A lower bound worked in full for HON⁻, (3e, 3o)

The model geometry is Cs, with these bond lengths in Å: N–O 1.41; O–H 0.99. Angle: H–O–N 108°. H is the Coulomb Hamiltonian of 3 electrons in the 3 natural orbitals of a ²A″ CASSCF/cc-pVDZ solution, with 7 inner orbitals (6 a′, 1 a″) kept full.

Orbitals (Cs labels; main atomic weights):
1 (a′): σ(O–H); O 2p 61%, H 1s 34%
2 (a″): N 2pπ
3 (a′): σ*(O–H); H 1s 58%, O 2p 28%

With E_pq = Σ_σ a†_pσ a_qσ, and leaving out the constant energy of the nuclei and inner orbitals, H = Σ h_pq E_pq + ½ Σ (pq|rs)(E_pq E_rs − δ_qr E_ps). The integrals below, rounded to whole millihartrees (mEh), define this finite model, whose lower bounds say nothing about the continuum. Those not related to them by permutation symmetry are zero.
h₁₁ = −1476, h₂₂ = −699, h₃₃ = −614, h₁₃ = −122
(11|11) = 732, (22|22) = 631, (33|33) = 771, (11|22) = 319, (11|33) = 725, (22|33) = 305
(12|12) = 3, (13|13) = 207, (23|23) = 2
(11|13) = 70, (12|23) = 2, (13|22) = 51, (13|33) = 51

Enclose its lowest doublet energy E by a trial state and a certificate short enough to check.

Energy bounds are rounded outwards (lower ones down, upper ones up), and floors on eigenvalues and the certificate's constant are rounded down. Gaps come from the printed energies.

The determinant Φ with occupations |210⟩ has E₀ = 2h₁₁ + h₂₂ + (11|11) + 2(11|22) − (12|12) = −2284. These orthogonal functions have its spin:
E₃₁²Φ/2, with coupling to Φ (13|13) = 207, lies −2h₁₁ + 2h₃₃ − (11|11) + (33|33) − 2(11|22) + 2(22|33) + (12|12) − (23|23) = 1736 above it
On Φ and these, H − E₀ has the lower triangle [0; 207, 1736]. The coefficients 1, −0.12 give E ≤ −2284 − 24.6816/1.0144 ≤ −2308.33. Full CI, which is numerically exact, gives E ≤ −2308.352, so the correlation energy E₀ − E is 24.352 mEh.

On 3 electrons, H is a sum over pairs of K = (h + h′)/2 + v, where h and h′ act on the pair's two electrons and v is their repulsion. A doublet has on average 1.5 singlet and 1.5 triplet pairs. Each costs at least K's lowest eigenvalue for its spin (the D condition). The normalized pair 11 has 2×(−1476)/2 + 732 = −744.0, and 12 has (−1476 − 699)/2 + 319 ± 3. Here are K's blocks, as rounded lower triangles, each with a floor on its eigenvalues that was proved by exact elimination.
Singlet 11, 13, 22, 33: [−744.0; 12.7, −113.0; 3.0, 2.8, −68.0; 207.0, −14.1, 2.0, 157.0] ≥ −789.7
Singlet 12, 23: [−765.5; −8.0, −349.5] ≥ −765.7
Triplet 12, 23: [−771.5; 12.0, −353.5] ≥ −771.9
Triplet 13: −527.0
So E ≥ −1.5×789.7 − 1.5×771.9 = −2342.4, a gap of 140% of the correlation energy.

Holes give the Q condition. The full shell has the Fock elements F₁₁ = −1476 + 732 + 2×319 − 3 + 2×725 − 207 = 1134, F₂₂ = −699 + 631 + 2×319 − 3 + 2×305 − 2 = 1175, F₃₃ = −614 + 771 + 2×725 − 207 + 2×305 − 2 = 2008 and F₁₃ = 99, and the energy tr(h + F) = 1528. Its 3 holes have −F for h and the same repulsion, and form 1.5 singlet and 1.5 triplet pairs.
Singlet 11, 13, 22, 33: [−402.0; 29.0, −639.0; 3.0, 2.8, −544.0; 207.0, 2.1, 2.0, −1237.0] ≥ −1285.6
Singlet 12, 23: [−832.5; 3.5, −1284.5] ≥ −1284.6
Triplet 12, 23: [−838.5; 0.5, −1288.5] ≥ −1288.6
Triplet 13: −1053.0
So E ≥ 1528 − 1.5×1285.6 − 1.5×1288.6 = −2333.3, a gap of 102%.

Subtracting squares first does better. Let γ_pq = ⟨E_pq⟩ and Γ_pq,rs = Σ_στ ⟨a†_pσ a†_qτ a_sτ a_rσ⟩ = Γ_qp,sr = Γ_rs,pq in a real state, so that ⟨H⟩ = Σ h_pq γ_pq + ½ Σ (pr|qs) Γ_pq,rs. ‖B‖² is ⟨B†B⟩ summed over any spin components, P†_pq = a†_p↑a†_q↓ + a†_q↑a†_p↓ (one term if p = q), and σ_pq = a†_p σ a_q with Pauli's matrices.
s₁ = ‖σ₁₃ − 0.12σ₃₁‖² = 0.0432γ₁₁ + 3γ₃₃ − 2.0288Γ₁₃,₁₃ − 1.0144Γ₁₃,₃₁ + 0.72Γ₁₁,₃₃
s₂ = ‖P†₁₁ + 0.51P†₁₃ + 0.12P†₃₃‖² = 1.5346 − 1.2601γ₁₁ − 0.2745γ₃₃ − 1.1424γ₁₃ + 0.5Γ₁₁,₁₁ + 0.2601Γ₁₃,₁₃ + 0.2601Γ₁₃,₃₁ + 0.0072Γ₃₃,₃₃ + 1.02Γ₁₁,₁₃ + 0.12Γ₁₁,₃₃ + 0.1224Γ₁₃,₃₃
s₃ = ‖P†₁₃ − 0.5P†₁₁ − 0.06P†₃₃‖² = 2.2536 − 1.25γ₁₁ − 1.0036γ₃₃ + 1.12γ₁₃ + 0.125Γ₁₁,₁₁ + Γ₁₃,₁₃ + Γ₁₃,₃₁ + 0.0018Γ₃₃,₃₃ − Γ₁₁,₁₃ + 0.03Γ₁₁,₃₃ − 0.12Γ₁₃,₃₃

In ⟨H⟩ − 257.4s₁ − 39.4s₂ − 0.1s₃, these coefficients change:
constant: −1.5346×39.4 − 2.2536×0.1 ≥ −60.69
γ₁₁: −1476 − 0.0432×257.4 + 1.2601×39.4 + 1.25×0.1 ≈ −1437.35
γ₃₃: −614 − 3×257.4 + 0.2745×39.4 + 1.0036×0.1 ≈ −1375.28
γ₁₃: −244 + 1.1424×39.4 − 1.12×0.1 ≈ −199.1
Γ₁₁,₁₁: 366 − 0.5×39.4 − 0.125×0.1 ≈ 346.29
Γ₁₃,₁₃: 725 + 2.0288×257.4 − 0.2601×39.4 − 0.1 ≈ 1236.87
Γ₁₃,₃₁: 207 + 1.0144×257.4 − 0.2601×39.4 − 0.1 ≈ 457.76
Γ₃₃,₃₃: 385.5 − 0.0072×39.4 − 0.0018×0.1 ≈ 385.22
Γ₁₁,₁₃: 140 − 1.02×39.4 + 0.1 ≈ 99.91
Γ₁₁,₃₃: 207 − 0.72×257.4 − 0.12×39.4 − 0.03×0.1 ≈ 16.94
Γ₁₃,₃₃: 102 − 0.1224×39.4 + 0.12×0.1 ≈ 97.19
Sharing each, unrounded, among its equal moments gives new integrals, and a new K.
Singlet 11, 13, 22, 33: [−744.77; 0.26, 288.31; 3.00, 2.83, −68.00; 16.94, −1.67, 2.00, −604.85] ≥ −746.81
Singlet 12, 23: [−746.17; 3.22, −730.14] ≥ −746.80
Triplet 12, 23: [−752.17; 0.78, −734.14] ≥ −752.21
Triplet 13: at least −627.21
So E ≥ −60.69 − 1.5×746.81 − 1.5×752.21 = −2309.22, a gap of 3.6%, and with the short trial state −2309.22 ≤ E ≤ −2308.33.

What each square buys, with the weights optimized afresh each time:
square | E ≥ with those up to it | E ≥ with all but it
s₁ | −2318.0 | −2322.3
s₂ | −2309.3 | −2318.0
s₃ | −2309.3 | −2309.3

A semidefinite program over all squares of aa, a†a† and a†a (DQG) certifies −2308.356 (a gap of 0.016%, in 0.03 s). Adding T1 and T2′, the sums of two squares of cubic operators whose three-electron terms cancel, gives −2308.353 (exact but for rounding).